Two-electron density-matrix bounds for H₃SiNH₂, (8e, 8o)

The model geometry is Cs, with these bond lengths in Å: Si–N 1.73; N–H1, N–H2 1.01; Si–H3, Si–H4 1.49; Si–H5 1.50. Angles: H5–Si–N 116°, H3–Si–N 108°, H1–N–Si 121°. Dihedrals: H5–Si–N–H1 75°, H3–Si–N–H1 −45°, H4–Si–N–H1 −165°. H is the Coulomb Hamiltonian of 8 electrons in the 8 natural orbitals of a ¹A′ CASSCF/cc-pVDZ solution, with 9 inner orbitals (8 a′, 1 a″) kept full. This finite model is defined by its integrals in double precision, and its lower bounds say nothing about the continuum.

Orbitals (Cs labels; main atomic weights):
1 (a′): σ(N–H, Si–H); H3/H4 1s 31%, Si 3s 16%, Si 3p 14%
2 (a′): σ(N–H, Si–H); N 2p 30%, H1/H2 1s 24%, H3/H4 1s 23%
3 (a″): σ(N–H, Si–H); N 2p 40%, H1/H2 1s 23%, Si 3p 18%
4 (a″): σ(N–H, Si–H); H3/H4 1s 42%, Si 3p 22%, N 2p 20%
5 (a′): σ*(Si–H3, Si–H4); H3/H4 1s 43%, Si 3s 32%
6 (a′): σ*(N–H); H1/H2 1s 55%, N 2s 19%
7 (a″): σ*(N–H); H1/H2 1s 59%, N 2p 35%
8 (a″): σ*(Si–H3, Si–H4); Si 3p 52%, H3/H4 1s 39%

The determinant Φ with occupations |22220000⟩ lies at −346.3044 hartree. E is H's lowest singlet eigenvalue, in millihartree (mEh) from there, and −E will be called the correlation energy. How closely does each positivity condition bound E, and what does it forbid?

Energy bounds are rounded outwards (lower ones down, upper ones up). The gaps and percentages that follow come from the printed numbers, and are rounded down where marked ≥.

⟨H⟩ is linear in the one- and two-electron density matrices (the moments), so its minimum under conditions that every state obeys is a lower bound, here certified in interval arithmetic. The minimizing moments are called the optimum. With annihilators a, occupations n = a†a and their total N, ⟨B†B⟩ ≥ 0 for any linear combination B of monomials aa (D), a†a† (Q) or a†a (G). For aaa (T1) or a†aa (T2), the three-electron terms cancel in ⟨B†B + BB†⟩ ≥ 0. The moments are spin-invariant, and obey the sum rules ⟨X(N − 8)⟩ = ⟨XS_z⟩ = 0 for X = 1 or a†a. So the 8 electrons form 10 singlet and 18 triplet pairs, as do the 8 holes. The 580 distinct moments fill blocks of these sizes.
operators | A′ | A″
D, Q, spin 0 | 20 | 16
D, Q, spin 1 | 12 | 16
G, spin 0 | 32 | 32
G, spin 1 | 32 | 32
T1, spin 1/2 | 84 | 84
T1, spin 3/2 | 28 | 28
T2, spin 1/2 | 256 | 256
T2, spin 3/2 | 112 | 112

H couples Φ by V = 81 mEh to a function with occupations |12211001⟩ that lies Δ = 2140 above it, so those two alone reach about Δ/2 − √(V² + Δ²/4) = −3.1. Full CI (900 ¹A′ functions) gives a state Ψ with the leading weights |22220000⟩ 0.963, |12211001⟩ 0.0032, |21120110⟩ 0.0030, |21211001⟩ 0.0024, |22110020⟩ 0.0019, |11220200⟩ 0.0018 and occupations 1.984, 1.982, 1.982, 1.978, 0.022, 0.019, 0.018, 0.016. Ψ proves E ≤ −67.1683 and is numerically exact, so a lower bound's gap to that is its own slack. Among cheaper upper bounds, CISD (81 functions) gives −65.34, CISDT (289 functions) gives −65.40 and CISDTQ (611 functions) gives −67.1497.

In the ladder, Pauli caps each spin orbital at one electron. An eigenvalue is the least value of a condition's mean square over B with coefficients of norm 1, and the last column has those below −10⁻⁵ of the next two conditions, at each optimum.
conditions | E ≥ | gap | gap over −E | seconds | eigenvalues
D | −4304 | 4236.8317 | 6308% | 0.3 | Q −2.9, G −12
D+Pauli | −3694 | 3626.8317 | 5400% | 0.3 | Q −1.0, G −6.0
DQ | −232.5 | 165.3317 | 246% | 0.3 | G −3.0, T1 −0.50
DG | −70.92 | 3.7517 | 5.6% | 0.6 | Q −0.012, T1 −0.014
DQG | −69.81 | 2.6417 | 3.9% | 0.6 | T1 −0.0068, T2 −0.014
DQG+T1 | −67.651 | 0.4827 | 0.72% | 1.5 | T2 −0.0027
DQG+T2 | −67.2064 | 0.0381 | 0.057% | 9.0 | –
DQG+T1+T2 | −67.2053 | 0.0370 | 0.055% | 9.6 | –

D alone lets orbital 1 [σ(N–H, Si–H)] hold 3.83 electrons, and Pauli closes 14% of the D gap.

The D+Pauli optimum violates Q, for example on orbitals 1, 2 [σ(N–H, Si–H)]. For B = a†₁↑a†₂↑, B†B = (1−n₁↑)(1−n₂↑) = 1 − n₁↑ − n₂↑ + n₁↑n₂↑ has the rounded mean 0.000 in Ψ, but −0.931 in that optimum. In all, Q closes 95% of the D+Pauli gap. Imposing this inequality alone gains next to nothing. All of Q on these 2 orbitals gives E ≥ −3101, or 17% of the gain from Q.

The DQ optimum violates G, for example on orbitals 3, 4 [σ(N–H, Si–H)], 5 [σ*(Si–H3, Si–H4)] and 6 [σ*(N–H)]. Take B₁ = a†₃↑a₆↑ and B₂ = a†₄↓a₅↓.
rounded mean of | Ψ | DQ
B₁†B₁ = (1−n₃↑)n₆↑ = n₆↑ − n₃↑n₆↑ | 0.002 | 0.149
B₂†B₂ = (1−n₄↓)n₅↓ = n₅↓ − n₄↓n₅↓ | 0.004 | 0.120
B₁†B₂ = a†₆↑a₃↑a†₄↓a₅↓ = −a†₄↓a†₆↑a₅↓a₃↑ | 0.000 | −1.178
In the last column the cross term's size exceeds the Cauchy–Schwarz limit √(0.149×0.120) = 0.134. For B = B₁ + B₂, ⟨B†B⟩ = 0.149 + 0.120 − 2×1.178 = −2.087, against 0.006 in Ψ. In all, G closes 98% of the DQ gap. Imposing this 2×2 block alone gives E ≥ −230.9, or 1.0% of the gain from G. All of G on these 4 orbitals gives E ≥ −229.5, or 1.8% of that gain.

The DG optimum violates Q, for example on orbitals 1, 2 [σ(N–H, Si–H)], 5 [σ*(Si–H3, Si–H4)] and 6 [σ*(N–H)]. Take B₁ = a†₆↑a†₆↓, B₂ = a†₅↑a†₅↓, B₃ = a†₁↑a†₂↓ and B₄ = a†₁↓a†₂↑.
rounded mean of | Ψ | DG
B₁†B₁ = (1−n₆↑)(1−n₆↓) = 1 − n₆↑ − n₆↓ + n₆↑n₆↓ | 0.9867 | 0.9888
B₂†B₂ = (1−n₅↑)(1−n₅↓) = 1 − n₅↑ − n₅↓ + n₅↑n₅↓ | 0.9849 | 0.9871
B₃†B₃ = (1−n₁↑)(1−n₂↓) = 1 − n₁↑ − n₂↓ + n₁↑n₂↓ | 0.0021 | 0.0044
B₄†B₄ = (1−n₁↓)(1−n₂↑) = 1 − n₁↓ − n₂↑ + n₁↓n₂↑ | 0.0021 | 0.0044
B₁†B₂ = a₆↓a₆↑a†₅↑a†₅↓ = a†₅↑a†₅↓a₆↓a₆↑ | 0.0002 | −0.0024
B₁†B₃ = a₆↓a₆↑a†₁↑a†₂↓ = a†₁↑a†₂↓a₆↓a₆↑ | 0.0307 | 0.0452
B₁†B₄ = a₆↓a₆↑a†₁↓a†₂↑ = a†₁↓a†₂↑a₆↓a₆↑ | −0.0307 | −0.0452
B₂†B₃ = a₅↓a₅↑a†₁↑a†₂↓ = a†₁↑a†₂↓a₅↓a₅↑ | −0.0267 | −0.0370
B₂†B₄ = a₅↓a₅↑a†₁↓a†₂↑ = a†₁↓a†₂↑a₅↓a₅↑ | 0.0267 | 0.0370
B₃†B₄ = a₂↓a₁↑a†₁↓a†₂↑ = a†₁↓a†₂↑a₂↓a₁↑ | −0.0020 | 0.0001
For B = B₁ − B₂ − 9B₃ + 9B₄, the last column gives ⟨B†B⟩ = 0.9888 + 0.9871 + 81×0.0044 + 81×0.0044 + 2×0.0024 − 18×0.0452 − 18×0.0452 − 18×0.0370 − 18×0.0370 − 162×0.0001 = −0.2819, against 0.5690 in Ψ. In all, Q closes 30% of the DG gap. Imposing this 4×4 block alone gains next to nothing. All of Q on these 4 orbitals gives E ≥ −70.74, or 16% of the gain from Q.

The DQG optimum violates T1, for example on orbitals 1, 2, 4 [σ(N–H, Si–H)], 5 [σ*(Si–H3, Si–H4)], 7 [σ*(N–H)] and 8 [σ*(Si–H3, Si–H4)]. Take B₁ = a₈↓a₇↑a₄↑, B₂ = a₇↑a₅↓a₂↑ and B₃ = a₇↑a₅↓a₁↑ (braces are anticommutators).
rounded mean of | Ψ | DQG
{B₁†, B₁} = n₄↑n₇↑n₈↓ + (1−n₄↑)(1−n₇↑)(1−n₈↓) = 1 − n₄↑ − n₇↑ − n₈↓ + n₄↑n₇↑ + n₄↑n₈↓ + n₇↑n₈↓ | 0.0050 | 0.0057
{B₂†, B₂} = n₂↑n₅↓n₇↑ + (1−n₂↑)(1−n₅↓)(1−n₇↑) | 0.0058 | 0.0030
{B₃†, B₃} = n₁↑n₅↓n₇↑ + (1−n₁↑)(1−n₅↓)(1−n₇↑) | 0.0044 | 0.0022
{B₁†, B₂} = −[n₇↑ + (1−n₇↑)]a†₄↑a†₈↓a₅↓a₂↑ = −a†₄↑a†₈↓a₅↓a₂↑ | 0.0022 | 0.0016
{B₁†, B₃} = −[n₇↑ + (1−n₇↑)]a†₄↑a†₈↓a₅↓a₁↑ = −a†₄↑a†₈↓a₅↓a₁↑ | 0.0026 | 0.0023
{B₂†, B₃} = [n₅↓n₇↑ − (1−n₅↓)(1−n₇↑)]a†₂↑a₁↑ = −(1 − n₅↓ − n₇↑)a†₂↑a₁↑ | −0.0017 | −0.0029
For B = B₁ − B₂ − B₃, the last column gives ⟨B†B + BB†⟩ = 0.0057 + 0.0030 + 0.0022 − 2×0.0016 − 2×0.0023 − 2×0.0029 = −0.0027, against 0.0022 in Ψ. In all, T1 closes 82% of the DQG gap. Imposing this 3×3 block alone gains next to nothing. All of T1 on these 6 orbitals gives E ≥ −69.71, or 4.6% of the gain from T1.

The DQG optimum violates T2, for example on orbitals 6, 7 [σ*(N–H)] and 8 [σ*(Si–H3, Si–H4)]. For B = a†₈↓a₇↑a₆↑, {B†, B} = n₆↑n₇↑(1−n₈↓) + (1−n₆↑)(1−n₇↑)n₈↓ = n₈↓ + n₆↑n₇↑ − n₆↑n₈↓ − n₇↑n₈↓ has the mean 0.0079 in Ψ, but −0.0010 in that optimum. In all, T2 closes 99% of the DQG gap. Imposing this inequality alone gains next to nothing. All of T2 on these 3 orbitals gains next to nothing.

T2 closes 92% of the DQG+T1 gap. Its eigenvalue −0.0027 at that optimum belongs to B = 0.26 n₅↓a₄↑ + 0.26 n₅↑a₄↑ + 0.24 a†₃↓a₄↓a₄↑ + 0.21 a†₅↑a₈↑a₁↑ − 0.20 a†₄↓a₄↑a₃↓ + …

The optima's moments, here and above, are uncertified. In this selection, n with no arrow counts both spins, and S is an orbital's spin.
rounded mean of | Ψ | DQG+T1+T2 | DQG+T1 | DQG | DQ
n₁ | 1.984 | 1.984 | 1.984 | 1.982 | 1.000
n₂ | 1.982 | 1.982 | 1.981 | 1.980 | 1.000
n₃ | 1.982 | 1.982 | 1.981 | 1.981 | 1.000
n₄ | 1.978 | 1.978 | 1.978 | 1.979 | 1.000
n₅ | 0.022 | 0.022 | 0.022 | 0.021 | 1.000
n₆ | 0.019 | 0.019 | 0.019 | 0.019 | 1.000
n₇ | 0.018 | 0.018 | 0.018 | 0.020 | 1.000
n₈ | 0.016 | 0.016 | 0.016 | 0.017 | 1.000
a†₇↑a†₇↓a₃↓a₃↑ | −0.043 | −0.043 | −0.043 | −0.041 | 0.000
a†₆↑a†₆↓a₂↓a₂↑ | −0.042 | −0.042 | −0.042 | −0.041 | 0.000
a†₅↑a†₅↓a₄↓a₄↑ | −0.041 | −0.041 | −0.043 | −0.043 | 0.000
S₅·S₈ | −0.006 | −0.006 | −0.006 | −0.004 | −0.045
S₆·S₇ | −0.005 | −0.005 | −0.005 | −0.004 | 0.001

So −67.2053 ≤ E ≤ −67.1683. CISD provably holds at least 65.34/69.81 ≥ 93.5% of the correlation energy by DQG, and 65.34/67.2053 ≥ 97.2% by DQG+T1+T2.